The Neumann gap of a polyomino of 24 squares

· · · · A · · ·
· · · · B · · ·
· · C · D · · ·
· · E F G H I ·
· J K L M N O ·
P Q · R · S T U
V W · X · · · ·

With ∂ψ/∂n = 0 on the boundary of these 24 unit squares, the continuum −∇² has λ₁ = 0. Bound λ₂. How good are the upper bounds from its area and moments?

Bounds are rounded outwards (lower ones down, upper ones up). Widths and ratios come from the printed bounds.

Let m be the mean of ψ on a square. Over adjacent pairs, Σ(m − m′)² ≤ ∫|∇ψ|², and the variance within the squares is at most ∫|∇ψ|²/π². Adding the variances between and within them gives 1/λ₂ ≤ 1/a + 1/π², where a is the gap of the squares' graph Laplacian.

Dropping EK, GM, HN, IO, ST and VW leaves a tree. Join every pair of squares by its path. By Cauchy–Schwarz, 24/a is at most the largest total length of the paths through one link.

link | smaller side | sizes | each side's summed distances to it | total length
FL | ABCDEFGHI | 9, 15 | 18, 40 | 9×15 + 15×18 + 9×40 = 765
KL | JKPQVW | 6, 18 | 13, 48 | 6×18 + 18×13 + 6×48 = 630
FG | ABDGHI | 6, 18 | 9, 58 | 6×18 + 18×9 + 6×58 = 618
LM | MNOSTU | 6, 18 | 12, 49 | 6×18 + 18×12 + 6×49 = 618
JK | JPQVW | 5, 19 | 8, 66 | 5×19 + 19×8 + 5×66 = 577
MN | NOSTU | 5, 19 | 7, 67 | 5×19 + 19×7 + 5×67 = 563
JQ | PQVW | 4, 20 | 4, 85 | 4×20 + 20×4 + 4×85 = 500
NO | OTU | 3, 21 | 3, 87 | 3×21 + 21×3 + 3×87 = 387
DG | ABD | 3, 21 | 3, 79 | 3×21 + 21×3 + 3×79 = 363
OT | TU | 2, 22 | 1, 108 | 2×22 + 22×1 + 2×108 = 282
PQ | PV | 2, 22 | 1, 106 | 2×22 + 22×1 + 2×106 = 278
BD | AB | 2, 22 | 1, 100 | 2×22 + 22×1 + 2×100 = 266
GH | HI | 2, 22 | 1, 82 | 2×22 + 22×1 + 2×82 = 230
EF | CE | 2, 22 | 1, 70 | 2×22 + 22×1 + 2×70 = 206
LR | RX | 2, 22 | 1, 64 | 2×22 + 22×1 + 2×64 = 194
TU | U | 1, 23 | 0, 130 | 23 + 130 = 153
PV | V | 1, 23 | 0, 128 | 23 + 128 = 151
AB | A | 1, 23 | 0, 122 | 23 + 122 = 145
QW | W | 1, 23 | 0, 108 | 23 + 108 = 131
HI | I | 1, 23 | 0, 104 | 23 + 104 = 127
CE | C | 1, 23 | 0, 92 | 23 + 92 = 115
NS | S | 1, 23 | 0, 92 | 23 + 92 = 115
RX | X | 1, 23 | 0, 86 | 23 + 86 = 109

So a ≥ 8/255 and λ₂ ≥ 0.0312. The full Laplacian has the diagonal (1, 2, 1, 2, 3, 3, 4, 3, 2, 2, 3, 4, 3, 4, 3, 2, 3, 2, 2, 3, 1, 2, 2, 1). With 0.0798 taken off it, the pivots are 0.920, 0.833, 0.920, 0.720, 1.83, 2.37, 2.11, 2.45, 1.51, 1.92, 1.70, 2.42, 1.56, 2.26, 1.34, 1.92, 1.54, 0.942, 0.886, −1.19, 1.76, 1.25, 0.00098, 0.102. Only T's is negative, so a > 0.0798 and λ₂ ≥ 0.0791. From above, try a bilinear ψ with these corner values:

  ·   ·   ·   · −12 −12   ·   ·   ·
  ·   ·   ·   · −11 −11   ·   ·   ·
  ·   ·   4   4  −9  −9   ·   ·   ·
  ·   ·   4   3  −5  −8 −10 −11   ·
  ·  15   9   3  −3  −8 −11 −12   ·
 23  19  14   3  −1  −9 −12 −13 −14
 23  22  22   1   1 −12 −12 −13 −14
 24  24  24   1   1   ·   ·   ·   ·

Summed from A to X, ∫|∇ψ|² = (6 + 24 + 4 + 60 + 136 + 304 + 106 + 40 + 12 + 304 + 496 + 160 + 264 + 60 + 12 + 60 + 244 + 40 + 36 + 6 + 6 + 16 + 24 + 0)/6 = 1210/3, ∫ψ² = (4764 + 3612 + 508 + 2190 + 874 + 160 + 1348 + 3100 + 4362 + 7462 + 2134 + 88 + 1122 + 3630 + 5190 + 17058 + 13456 + 52 + 4572 + 5628 + 6564 + 19468 + 19056 + 36)/36 = 63217/18 and ∫ψ = −3/4. Without its mean, ψ gives λ₂ ≤ 0.115. On triangles of diameter h, Crouzeix–Raviart elements with Liu's correction, and conforming linear ones, give these lower and upper bounds:

h | edges | lower | upper | width/upper | time
1 | 163 | 0.089 | 0.117 | 24% | 10 ms
1/2 | 614 | 0.096 | 0.108 | 11% | 30 ms
1/4 | 2380 | 0.0993 | 0.1038 | 4.3% | 50 ms
1/8 | 9368 | 0.1006 | 0.1024 | 1.8% | 0.4 s (also bounding λ₃ to λ₆)

From the picture's lower left corner, the centroid is (31/8, 8/3), the variances of x and y are 733/192 and 43/18, and their covariance is 11/16. So 3x + y, less its mean, gives λ₂ ≤ 0.245, which is 2.4 times the table's 0.1024. The disc of equal area (Szegő–Weinberger) gives 1.8412²π/24 ≤ 0.444, or 4.3 times.